A band-filling lower bound for the Hubbard model on the star lattice at n = 13/12

Spin-½ electrons move on an infinite two-dimensional lattice with sites A, B, C, D, E and F in each cell. Each cell's bonds, with the far end's cell offset in brackets, are of two types:
  α (in triangles): A–B, A–C, B–C, D–E, D–F, E–F
  β (between triangles): A–D, E–B(1,0), F–C(0,1)
Each site has three bonds.

  H = −Σ_bonds t T_ij + Σ_sites U d_i,

with T_ij = Σ_σ (c†_iσ c_jσ + h.c.), n_i = n_i↑ + n_i↓ and d_i = n_i↑ n_i↓. Here t = 1 and U = 2. There are n = 13/12 electrons per site, or 13/2 per cell, and e is the ground-state energy per site. How well does Pauli's principle for the Hubbard operators bound e?

Bounds are rounded outwards (lower ones down, upper ones up). Gaps and percentages come from the printed numbers.

All sites are equivalent, so a ground state averaged over lattice symmetries and spin rotations has ⟨n_iσ⟩ = 13/24. Split c_σ into ξ_σ = c_σ(1 − n_−σ) and η_σ = c_σ n_−σ. Their mean anticommutators are 11/24 and 13/24, with no cross term. On a site Σ_σ η†η = 2d and ξ†η = 0, so for any μ and λ, H − μN is a quadratic form in (ξ, η). Each level ε of the hopping matrix gives it the block [[ε − μ, ε − λ], [ε − λ, ε − μ + 1]]. Since 0 ≤ A†A ≤ {A, A†} for any sum A of these operators, the matching block of occupations lies between 0 and diag(11/24, 13/24). Its least energy f is the sum of the negative eigenvalues of that diagonal matrix times the form's block. They solve E² − τE + D = 0, with τ the product's trace and D its determinant. With both spins,
  e ≥ (13/12)μ + 2 avg f(ε),
where avg is the mean over the levels.

At wave vector k the levels solve ε⁶ − 9ε⁴ + 4ε³ + (18 − 2 cos k₁ − 2 cos k₂ − 2 cos(k₁ − k₂))ε² − (12 − 4 cos k₁ − 4 cos k₂ − 4 cos(k₁ − k₂))ε = 0. Let w sum the products of t over the walks of j steps from A to each site. By j:
    1: 1 on B, C, D. Σw² = 3.
    2: 3 on A; 1 on E(−1,0), F(0,−1), B, C, E, F. Σw² = 15.
    3: 5 on B, C, D; 2 on A; 1 on D(−1,0), E(−1,0), F(−1,0), D(0,−1), E(0,−1), F(0,−1), E, F, C(0,1), B(1,0). Σw² = 89.
    4: 15 on A; 8 on B, C; 7 on E(−1,0), F(0,−1), E, F; 4 on D; 2 on D(−1,0), F(−1,0), D(0,−1), E(0,−1); 1 on A(−1,0), C(−1,1), A(0,−1), A(0,1), B(0,1), C(0,1), B(1,−1), A(1,0), B(1,0), C(1,0). Σw² = 591.
    5: 30 on B, C; 29 on D; 20 on A; 12 on 4 sites; 10 on 4 sites; 9 on C(0,1), B(1,0); 2 on 8 sites; 1 on 12 sites. Σw² = 4223.
    6: 89 on A; 62 on B, C; 50 on 4 sites; 44 on D; 24 on 4 sites; 16 on C(0,1), B(1,0); 12 on 8 sites; 3 on 8 sites; 2 on 6 sites; 1 on 12 sites. Σw² = 31621.
The moment M_j = avg ε^j is (−1)^j w at the start, and M_2j = Σw². These and longer walks give M_1 = 0, M_2 = 3, M_3 = −2, M_4 = 15, M_5 = −20, M_6 = 89, M_7 = −168 and M_8 = 591.

A site's |t| add up to 3, so x = ε/3 lies in [−1, 1], and any polynomial p(x) ≤ f there gives a bound. It suffices that p ≤ 0, p ≤ τ and p² − τp + D ≥ 0, which exact root isolation confirms. The mean of x^j is M_j/3^j.
  μ = 0.8, λ = 0.2: τ = ε − 31/120, D = −(143/2880)ε − 143/2880, p = −1.27x² + 1.648x − 0.619, and 13/15 + 2(−0.619 − 1.27 × 1/3) gives e ≥ −1.2180.
  μ = 1.4, λ = 0.9: τ = ε − 103/120, D = −143/2304, p = −0.393x⁴ − 1.06x³ − 1.022x² + 2.56x − 0.96, and 91/60 + 2(−0.96 − 1.022 × 1/3 − 1.06 × (−2/27) − 0.393 × 5/27) gives e ≥ −1.0732.
  μ = 1.1, λ = 0.6: τ = ε − 67/120, D = −143/2304, p = −0.678x⁶ + 0.72x⁵ + 1.557x⁴ − 1.249x³ − 2.037x² + 2.336x − 0.676, and 143/120 + 2(−0.676 − 2.037 × 1/3 − 1.249 × (−2/27) + 1.557 × 5/27 + 0.72 × (−20/243) − 0.678 × 89/729) gives e ≥ −1.0407.
For the last, with each entry rounded from its exact value:
ε | τ | D | roots | f | p
−3 | −3.558 | −0.062 | −3.576, 0.017 | −3.576 | −3.641
−2.25 | −2.808 | −0.062 | −2.830, 0.022 | −2.830 | −2.846
−1.5 | −2.058 | −0.062 | −2.088, 0.030 | −2.088 | −2.133
−0.75 | −1.308 | −0.062 | −1.354, 0.046 | −1.354 | −1.363
0 | −0.558 | −0.062 | −0.653, 0.095 | −0.653 | −0.676
0.75 | 0.192 | −0.062 | −0.171, 0.363 | −0.171 | −0.232
1.5 | 0.942 | −0.062 | −0.062, 1.004 | −0.062 | −0.064
2.25 | 1.692 | −0.062 | −0.036, 1.728 | −0.036 | −0.054
3 | 2.442 | −0.062 | −0.025, 2.467 | −0.025 | −0.027

Upper bounds come from trial states. Uncorrelated sites, filled at random so as to minimize just the on-site terms, have energy 1/6. A Hartree–Fock state with no appreciable local spins and about equal densities on all sites gives e ≤ −0.8697. Separate strips holding 17/18 of the bonds, in matrix-product states of bond dimension 120, give e ≤ −0.8489. A gap is the distance from a lower bound to −0.8697, relative to the energy 1/6 + 0.8697 ≈ 1.0364 gained over the uncorrelated sites.

Higher degrees use longer walks:
highest degree allowed | μ | λ | lower bound | gap | seconds
2 | 0.8 | 0.2 | −1.2180 | 34% | 0.1
4 | 1.4 | 0.9 | −1.0732 | 20% | 0.1
6 | 1.1 | 0.6 | −1.0407 | 16% | 0.1
8 | 1.13 | 0.59 | −0.9977 | 12% | 0.2
12 | 1.09 | 0.55 | −0.9938 | 12% | 0.3
16 | 1.11 | 0.57 | −0.9927 | 12% | 0.5
24 | 1.11 | 0.57 | −0.9924 | 12% | 1

Bounding the two parts of H separately gives −1.4603 for the free band (at degree 24) and 1/6 for the on-site term, or −1.2937 together, a gap of 41%. The table's last row closes 71% of that. With λ = μ, so that no multiple of ξ†η = 0 is added to H − μ Σ c†c, degree 24 gives −1.2013 in place of −0.9924.

Anderson's bound instead spreads one cell of H − μN over equivalent terms of an operator h on the sites A00 B00 C00 D00 E00 F00, numbered from 1, and takes its lowest level over all particle numbers. Sites are named by position, so B10 is site B of cell (1,0). The best weights, at μ = 1.66, round to
  h = −5.16(T_12 + T_13 + T_45 + T_46)/4 − 0.84(T_23 + T_56)/2 − 3 T_14 + 12(d_1 + d_4)/2 − 8.29(n_1 + n_4)/2 − 1.67(n_2 + n_3 + n_5 + n_6)/4.
With 0, 1, 2, … electrons the lowest levels are about 0.00, −7.63, −13.35, −15.12, −16.81, −16.861, −16.859, −16.856, −16.854, −16.851, −16.848, −13.31, −7.92. The proved minimum gives e ≥ [−16.8611 + 1.66 × 6.5]/6 ≥ −1.0119. A separate certificate, not shown, has less rounded coefficients, and its own minimum over all particle numbers gives −1.0113.
Below, U varies, and new upper bounds are from mean-field states.
U | separate parts | degree 24 | cluster | upper bound
0.5 | −1.4186 | −1.3230 | −1.3820 | −1.3098
1 | −1.3770 | −1.2008 | −1.2498 | −1.1631
2 | −1.2937 | −0.9924 | −1.0113 | −0.8697
4 | −1.1270 | −0.6581 | −0.6146 | −0.3334
8 | −0.7936 | −0.1424 | −0.0248 | 0.2416
The cluster beats the degree-24 bound at U = 4 and 8.

Result: −0.9924 ≤ e ≤ −0.8697, a gap of 12%. The lower bound comes from band filling at degree 24, by a separate certificate that is not shown.